⁷³Ni in the p3/2–f5/2–p1/2–g9/2 shell model with a surface delta force, spin 5/2

⁷³Ni is modelled as 17 neutrons outside an inert ⁵⁶Ni core, in the finite basis of the orbits 1p3/2, 0f5/2, 1p1/2 and 0g9/2 at ε = 0, 0.8, 1.1 and 3.5 MeV. They interact only through the surface delta force −4πA δ(Ω₁₂), with all radial integrals set to 1 and A = 0.25 MeV. Bound E, the lowest of the 260 levels with spin I = 5/2 and either parity.

After allowing for any numerical error, bounds are rounded outwards (lower ones down, upper ones up). Gaps come from the printed numbers, and each set of other percentages is rounded to sum to 100%, counting any unlisted rest.

Some diagonal elements of the interaction V, in MeV:
f5/2–f5/2, J = 0, 2, 4: −0.75, −0.17, −0.07
f5/2–p1/2, J = 2, 3: −0.30, 0
f5/2–g9/2, J = 2…7: 0, −0.06, 0, −0.14, 0, −0.37
p1/2–p1/2, J = 0: −0.25
p1/2–g9/2, J = 4, 5: 0, −0.23
g9/2–g9/2, J = 0, 2, 4, 6, 8: −1.25, −0.30, −0.16, −0.09, −0.05
Between J = 0 pairs in p3/2, f5/2, p1/2, g9/2, V ≈ [−0.50, −0.61, −0.35, −0.79; −0.61, −0.75, −0.43, −0.97; −0.35, −0.43, −0.25, −0.56; −0.79, −0.97, −0.56, −1.25].

Average over all determinants of (p3/2)⁴ (f5/2)⁶ (p1/2)² (g9/2)⁵. Pair counts times means of the unrounded V are 6·(−0.167) for p3/2–p3/2, 24·(−0.125) for p3/2–f5/2, 8·(−0.125) for p3/2–p1/2, 20·(−0.125) for p3/2–g9/2, 15·(−0.150) for f5/2–f5/2, 12·(−0.125) for f5/2–p1/2, 30·(−0.125) for f5/2–g9/2, 1·(−0.250) for p1/2–p1/2, 10·(−0.125) for p1/2–g9/2 and 10·(−0.139) for g9/2–g9/2. With Σε = 24.5, this centroid, taken without regard to spin, is 6.61.

H is the sum over 136 pairs of V + (ε₁ + ε₂)/16, whose lowest eigenvalues are at least −2.524 (J = 0⁺), −1.005 (J = 2⁺), −0.383 (J = 4⁺) and −0.317 (J = 3⁻). So E ≥ 136·(−2.524) ≥ −343.27. By Sasaki's bound one pair state holds at most (17 − 1)/2 = 8 pairs, so filling the multiplets gives E ≥ 8·(−2.524) + 40·(−1.005) + 72·(−0.383) + 16·(−0.317) ≥ −93.04.

Minimizing ⟨H⟩ over two-body density matrices that obey necessary conditions gives a lower bound. Coupled to good angular momentum, the matrix has 65 entries, with ⟨I²⟩ = 35/4 (which fixes the spin only on average). D, Q and G require ⟨O†O⟩ ≥ 0 for O = aa, a†a† and a†a, and T1 and T2 require ⟨O†O + OO†⟩ ≥ 0 for a†a†a† and a†a†a, in blocks labelled by the rank and parity of O. Where a row's optimum clearly violates a block not yet imposed, one is named.
conditions | blocks, largest size | E ≥ | gap | violated eigenvalue | time
D | 13, 6 | −198.75 | 7446% | G(1⁺): −17 | 30 ms
DQ | 26, 6 | −4.16 | 370% | G(3⁺): −0.67 | 40 ms
DG | 29, 9 | 3.71 | 84% | Q(0⁺): −0.14 | 80 ms
DQG | 42, 9 | 4.22 | 65% | T2(3/2⁺): −0.18 | 0.1 s
+T1 | 63, 16 | 4.22 | 65% | T2(3/2⁺): −0.045 | 0.2 s
+T2 | 88, 50 | 4.30 | 63% | – | 1 s
From above, diagonalization in the better parity sector (1,003 states, 0.4 s) gives 6.02. So 4.30 ≤ E ≤ 6.02 MeV, with the lower bound from the +T2 row, whose own certificate isn't printed. Gaps to that upper bound are shares of 2.75 MeV, the depth of V's lowest eigenvalue.

In the trial state, the DQG certificate's squares make up its gap of 1.80 MeV (G 99%, Q 1%). Of its 16 G blocks, these matter most. Listed, from unrounded values, are the lowest eigenvalue at the DQ optimum, the MeV lost if the block is dropped, its squares' value in the trial state, and the main transitions in its leading square.
block | eigenvalue | loss | value | transitions
(3⁺) | −0.67 | 0.11 | 0.51 | 34% f5/2→f5/2, 22% p1/2→f5/2, 18% f5/2→p1/2
(1⁺) | −0.48 | 0.10 | 0.02 | 27% f5/2→f5/2, 24% f5/2→p3/2, 22% p3/2→p3/2
(2⁻) | −0.30 | 0.052 | 0.04 | 96% g9/2→f5/2, 4% f5/2→g9/2
(4⁻) | −0.38 | 0.028 | 0.05 | 45% g9/2→p1/2, 26% g9/2→p3/2, 25% g9/2→f5/2
(3⁻) | −0.30 | 0.026 | 0.04 | 57% g9/2→p3/2, 39% g9/2→f5/2
(5⁻) | −0.38 | 0.019 | 0.04 | 59% g9/2→f5/2, 27% g9/2→p1/2, 10% g9/2→p3/2
(5⁺) | −0.46 | 0.0098 | 1.07 | 99% g9/2→g9/2
(2⁺) | −0.39 | 0.0083 | 0.01 | 27% f5/2→p3/2, 21% p1/2→p3/2, 17% p3/2→f5/2

The orbits' occupations (uncertified), and the number of pairs in the fullest J = 0 state:
optimum | p3/2 | f5/2 | p1/2 | g9/2 | pairs
DQ | 3.61 | 5.36 | 1.68 | 6.35 | 6.32
DQG | 3.94 | 5.86 | 1.94 | 5.26 | 1.92
+T1 | 3.94 | 5.86 | 1.94 | 5.26 | 1.92
+T2 | 3.94 | 5.87 | 1.95 | 5.25 | 1.89
diagonalization | 3.98 | 5.95 | 1.98 | 5.09 | 1.03

With ⟨H⟩ ≤ 6.02 added, the last rung proves that the lowest state has, on average, 3.20 to 4.00 nucleons in p3/2, 4.80 to 6.00 in f5/2, 1.05 to 2.00 in p1/2 and 4.99 to 6.52 in g9/2.